Anticommuting sets for the transverse-field Ising model on an infinite decorated chain of three sites per cell

Each site has a spin ½ with Pauli matrices X, Y, Z, and a string is a product of these. H is the sum of h over all shifts of the site numbers by multiples of 3. Enclose the ground-state energy per cell, e₀, for
  (a) h = −Z₁Z₂ − 2Z₁Z₄ − Z₂Z₃ − Z₂Z₅ − Z₂Z₆ − 2Z₃Z₅ − 2X₁ − 2X₂ − 3X₃
  (b) h = −Z₁Z₂ − 2Z₁Z₄ − 2Z₂Z₃ − Z₂Z₅ − 2Z₂Z₆ − 2Z₃Z₅ − 5X₁ − 5X₂ − X₃
  (c) h = −2Z₁Z₂ − 2Z₁Z₄ − 4Z₂Z₃ − 3Z₂Z₅ − 4Z₂Z₆ − 3Z₃Z₅ − 4X₁ − 4X₂ − 4X₃

Bounds are rounded outwards (lower ones down, upper ones up). Percentages come from the rounded numbers as printed.

(a) Giving each term its own lowest eigenvalue, e₀ ≥ −15. After averaging the state over shifts, a string and its shifts have the same mean. These terms anticommute:
  Z₁Z₂ with X₁, X₂
  Z₁Z₄ with X₁, X₄
  Z₂Z₃ with X₂, X₃
  Z₂Z₅ with X₂, X₅
  Z₂Z₆ with X₂, X₆
  Z₃Z₅ with X₃, X₅
A sum Σ aP of mutually anticommuting strings squares to Σ a², so it is at least −√(Σ a²). Splitting the terms into such groups,
  −2X₁ − 2Z₁Z₄ ≥ −√(4 + 4) = −2√2
  −2X₂ − Z₁Z₂ ≥ −√(4 + 1) = −√5
  −3X₃ − 2Z₃Z₅ ≥ −√(9 + 4) = −√13
  −Z₂Z₃ − Z₂Z₅ − Z₂Z₆ ≥ −3 (term by term)
and e₀ ≥ −3 − 2√2 − √5 − √13 ≥ −11.6701.

Putting a = ⟨P⟩ gives Σ⟨P⟩² ≤ 1 on any such set. These inequalities can be added with weights, even where the sets overlap. The weighted sets
  1 × {Z₁Z₂, X₁}
  2 × {Z₁Z₂, X₂}
  3 × {Z₂Z₃, X₃}
  6 × {Z₁Z₄, X₁}
  3 × {Z₂Z₅, X₂}
  6 × {Z₃Z₅, X₃}
  2 × {Z₂Z₆, X₂}
  1 × {Z₂Z₆, X₆}
add up to 3⟨Z₁Z₂⟩² + 6⟨Z₁Z₄⟩² + 3⟨Z₂Z₃⟩² + 3⟨Z₂Z₅⟩² + 3⟨Z₂Z₆⟩² + 6⟨Z₃Z₅⟩² + 7⟨X₁⟩² + 7⟨X₂⟩² + 10⟨X₃⟩² ≤ 24. By Cauchy–Schwarz, with each squared coupling divided by its coefficient in that sum,
  ⟨h⟩² ≤ 24·(1/3 + 4/6 + 1/3 + 1/3 + 1/3 + 4/6 + 4/7 + 4/7 + 9/10) = 3956/35,
so e₀ ≥ −10.6315.

For an upper bound, take these blocks side by side (unnormalized, with Z = 1 on ↑), repeated every three sites:
  |↑⟩ + 5|↓⟩ on site 1, with ⟨X₁⟩ = 5/13, ⟨Z₁⟩ = −12/13
  |↑↑⟩ + 2|↑↓⟩ + |↓↑⟩ + 6|↓↓⟩ on sites 3 and 5, with ⟨X₃⟩ = 13/21, ⟨Z₃⟩ = −16/21, ⟨X₅⟩ = 8/21, ⟨Z₅⟩ = −19/21, ⟨Z₃Z₅⟩ = 16/21
A term's mean is the product of its parts' means in the blocks. This gives ⟨h⟩ = −(−12/13)·(−19/21) − 2·(−12/13)·(−12/13) − (−19/21)·(−16/21) − (−19/21)·(−19/21) − (−19/21)·(−16/21) − 2·(16/21) − 2·(5/13) − 2·(8/21) − 3·(13/21) ≤ −9.6486.

Hence −10.6315 ≤ e₀ ≤ −9.6486, a gap of 10% of the trial energy's depth below the spectrum's mean (at 0). A ring of 12 sites gives −9.748 (uncertified).

(b) Term by term, e₀ ≥ −21. Grouping the terms,
  −5X₁ − 2Z₁Z₄ ≥ −√(25 + 4) = −√29
  −5X₂ − 2Z₂Z₃ ≥ −√(25 + 4) = −√29
  −X₃ − 2Z₃Z₅ ≥ −√(1 + 4) = −√5
  −Z₁Z₂ − Z₂Z₅ − 2Z₂Z₆ ≥ −4 (term by term)
and e₀ ≥ −4 − √5 − 2√29 ≥ −17.0064.

The weighted sets
  3 × {Z₁Z₂, X₁}
  4 × {Z₂Z₃, X₂}
  6 × {Z₁Z₄, X₁}
  2 × {Z₂Z₅, X₂}
  2 × {Z₃Z₅, X₃}
  2 × {Z₃Z₅, X₅}
  4 × {Z₂Z₆, X₂}
add up to 3⟨Z₁Z₂⟩² + 6⟨Z₁Z₄⟩² + 4⟨Z₂Z₃⟩² + 2⟨Z₂Z₅⟩² + 4⟨Z₂Z₆⟩² + 4⟨Z₃Z₅⟩² + 9⟨X₁⟩² + 12⟨X₂⟩² + 2⟨X₃⟩² ≤ 23. By Cauchy–Schwarz,
  ⟨h⟩² ≤ 23·(1/3 + 4/6 + 4/4 + 1/2 + 4/4 + 4/4 + 25/9 + 25/12 + 1/2) = 8165/36,
so e₀ ≥ −15.0601.

For an upper bound, take these blocks side by side, repeated every three sites:
  2|↑⟩ + |↓⟩ on site 1, with ⟨X₁⟩ = 4/5, ⟨Z₁⟩ = 3/5
  4|↑⟩ + |↓⟩ on site 2, with ⟨X₂⟩ = 8/17, ⟨Z₂⟩ = 15/17
  7|↑⟩ + |↓⟩ on site 3, with ⟨X₃⟩ = 7/25, ⟨Z₃⟩ = 24/25
This gives ⟨h⟩ = −(3/5)·(15/17) − 2·(3/5)·(3/5) − 2·(15/17)·(24/25) − (15/17)·(15/17) − 2·(15/17)·(24/25) − 2·(24/25)·(15/17) − 5·(4/5) − 5·(8/17) − 7/25 ≤ −13.7432.

Hence −15.0601 ≤ e₀ ≤ −13.7432, a gap of 9.6% of the trial energy's depth below the spectrum's mean (at 0). A ring of 12 sites gives −13.959.

(c) Term by term, e₀ ≥ −30. Grouping the terms,
  −4X₁ − 2Z₁Z₂ ≥ −√(16 + 4) = −2√5
  −4X₂ − 4Z₂Z₃ ≥ −√(16 + 16) = −4√2
  −4X₆ − 4Z₂Z₆ ≥ −√(16 + 16) = −4√2
  −2Z₁Z₄ − 3Z₂Z₅ − 3Z₃Z₅ ≥ −8 (term by term)
and e₀ ≥ −8 − 8√2 − 2√5 ≥ −23.7859.

The weighted sets
  3 × {Z₁Z₂, X₁}
  5 × {Z₂Z₃, X₂}
  3 × {Z₁Z₄, X₁}
  4 × {Z₂Z₅, X₂}
  4 × {Z₃Z₅, X₃}
  5 × {Z₂Z₆, X₆}
add up to 3⟨Z₁Z₂⟩² + 3⟨Z₁Z₄⟩² + 5⟨Z₂Z₃⟩² + 4⟨Z₂Z₅⟩² + 5⟨Z₂Z₆⟩² + 4⟨Z₃Z₅⟩² + 6⟨X₁⟩² + 9⟨X₂⟩² + 9⟨X₃⟩² ≤ 24. By Cauchy–Schwarz,
  ⟨h⟩² ≤ 24·(4/3 + 4/3 + 16/5 + 9/4 + 16/5 + 9/4 + 16/6 + 16/9 + 16/9) = 7124/15,
so e₀ ≥ −21.7930.

For an upper bound, take these blocks side by side, repeated every three sites:
  3|↑⟩ + |↓⟩ on site 1, with ⟨X₁⟩ = 3/5, ⟨Z₁⟩ = 4/5
  7|↑⟩ + |↓⟩ on site 2, with ⟨X₂⟩ = 7/25, ⟨Z₂⟩ = 24/25
  5|↑⟩ + |↓⟩ on site 3, with ⟨X₃⟩ = 5/13, ⟨Z₃⟩ = 12/13
This gives ⟨h⟩ = −2·(4/5)·(24/25) − 2·(4/5)·(4/5) − 4·(24/25)·(12/13) − 3·(24/25)·(24/25) − 4·(24/25)·(12/13) − 3·(12/13)·(24/25) − 4·(3/5) − 4·(7/25) − 4·(5/13) ≤ −20.3869.

Hence −21.7930 ≤ e₀ ≤ −20.3869, a gap of 6.9% of the trial energy's depth below the spectrum's mean (at 0). A ring of 12 sites gives −20.469.